Ten bosons on Haldane's sphere at 2l = 12 with Coulomb repulsion

N = 10 bosons share the 13 orbitals of one Landau level on a sphere, a finite shell with l = 6. That is the value 2l = (3/2) N − 3 of Jain's ν = 2/3 state. With n_m the number of pairs of angular momentum 2l − m (m even), and Haldane's pseudopotentials V_m as coefficients,
H = 0.9542 n₀ + 0.3729 n₂ + 0.2844 n₄ + 0.2465 n₆ + 0.2267 n₈ + 0.2163 n₁₀ + 0.2123 n₁₂.
These are the rounded values for 1/r (in units of e²/εℓ) in the n = 0 Landau level, with r the chord in magnetic lengths ℓ and radius √6. There is no neutralizing background. Bound the ground-state energy E.

Bounds are rounded outwards (lower ones down, upper ones up), and the certificate's constant down. Gaps come from the printed numbers.

The 7 numbers n_m ≥ 0 sum to 45. Spread evenly over the pair states they give 21.29, the mean energy of all 646,646 states. The occupations 2000050000030 of the L_z orbitals give E ≤ 17.67. An unrestricted condensate (40 ms) gives E ≤ 18.61. The best vector in 16,660 occupation states (0.4 s) gives E ≤ 15.47. Gaps to the best upper bound are given as shares of the 5.82 gained below that mean.

Minimizing ⟨H⟩ over mean n_m, under conditions that every state obeys, bounds E from below. The rank-k density multipole has the square G_k = 10 + 2 Σ R_k(m) n_m ≥ 0, where the 6j symbol in R_k(m) = 13(−1)^m{6 6 12−m; 6 6 k} makes it a polynomial in x = (12 − m)(13 − m)/84 − 1: R₁ = x, R₂ = (84 x² + x − 28)/55.
With G₁ alone, the minimum 13.07 has n₂ = 60/19 and n₄ = 795/19, where R₁ ≈ 0.310, −0.143 and G₁ = 0. Dually, with rounded multipliers, every V_m ≥ 0.3123 + 0.1956 R₁, and Σ R_k n_m ≥ −5, so E ≥ 45·0.3123 − 5·0.1956 ≥ 13.07.
With G₁ and G₂ alone, the minimum 13.98 has n₂ ≈ 21.10, n₄ ≈ 14.43 and n₁₂ = 625/66, where R₂ ≈ −0.357, −0.481, 1.000 and G₁ = G₂ = 0. Dually, again with rounded multipliers, every V_m ≥ 0.3369 + 0.1804 R₁ + 0.0558 R₂, so E ≥ 45·0.3369 − 5·0.2362 ≥ 13.97.
With G₁, …, G₃ alone, the minimum 14.52 has n₀ ≈ 0.930, n₂ ≈ 23.72, n₆ ≈ 9.02 and n₈ = 385/34, where R₃ ≈ 0.393, −0.429, 0.455, 0.062 and G₁ = G₂ = G₃ = 0.
With G₁, …, G₄ alone, the minimum 14.60 has n₀ ≈ 1.12, n₂ ≈ 23.04, n₆ ≈ 11.97, n₈ = 126/17 and n₁₂ = 19/13, where R₄ ≈ 0.208, −0.034, −0.267, −0.367, 1.000 and G₁ = G₂ = G₃ = G₄ = 0.
Each row gives the bound, and the multipole that its minimum violates most, both from unrounded n_m.
conditions | E ≥ | gap | worst multipole | time
G_k, k ≤ 1 | 13.07 | 41% | G₂ = −32 | <1 ms
G_k, k ≤ 2 | 13.98 | 26% | G₃ = −22 | <1 ms
G_k, k ≤ 3 | 14.52 | 16% | G₄ = −4.3 | <1 ms
G_k, k ≤ 4 | 14.60 | 15% | all ≥ 0 | <1 ms
Onsager's choice, subtracting the potential's own multipole expansion, gives 13.82 (gap 28%).

A rounded certificate for the full linear program subtracts
0.183 G₁ + 0.133 G₂ + 0.068 G₃ + 0.017 G₄
from H, leaving the constant −4.0100 and pair energies ≥ 0.4127. So E ≥ 45·0.4127 − 4.0100 ≥ 14.56. The best trial state's excess of 0.91 over that sits, by unrounded values, in G₃ (42%), G₂ (28%), G₄ (17%) and n₄ (10%), with the other 3% in smaller terms. The unrounded certificate, which isn't printed, proves the stronger 14.60.

In all, 14.60 ≤ E ≤ 15.47, with the lower bound from the unrounded certificate.

The mean n_m at each optimum, and the structure factor from all the unrounded n_m (uncertified):
m | x | spread evenly | linear program | best trial
0 | 0.86 | 12.36 | 1.12 | 3.07
2 | 0.31 | 10.38 | 23.04 | 17.12
4 | −0.14 | 8.41 | 0 | 6.17
6 | −0.50 | 6.43 | 11.97 | 10.62
8 | −0.76 | 4.45 | 7.41 | 4.67
10 | −0.93 | 2.47 | 0 | 2.46
12 | −1.00 | 0.49 | 1.46 | 0.89
G_k/10 for k = 1, …, 12, linear program: 0, 0, 0, 0, 2.51, 3.67, 1.70, 1.59, 0.76, 2.26, 1.92, 1.68.
Best trial: 0.00, 0.19, 0.56, 0.89, 1.80, 2.66, 1.81, 1.46, 1.60, 2.02, 1.75, 1.76.

Adding ⟨H⟩ ≤ 15.47 and extremizing each quantity proves that every ground state has 1.11 ≤ ⟨n₀⟩ ≤ 3.43, 11.11 ≤ ⟨n₂⟩ ≤ 23.88, 2.78 ≤ ⟨G₆⟩ ≤ 49.45 and G₁ ≤ 4.76. As L(L + 1) = 42 G₁, its angular momentum is L ≤ 13, out of a possible 60.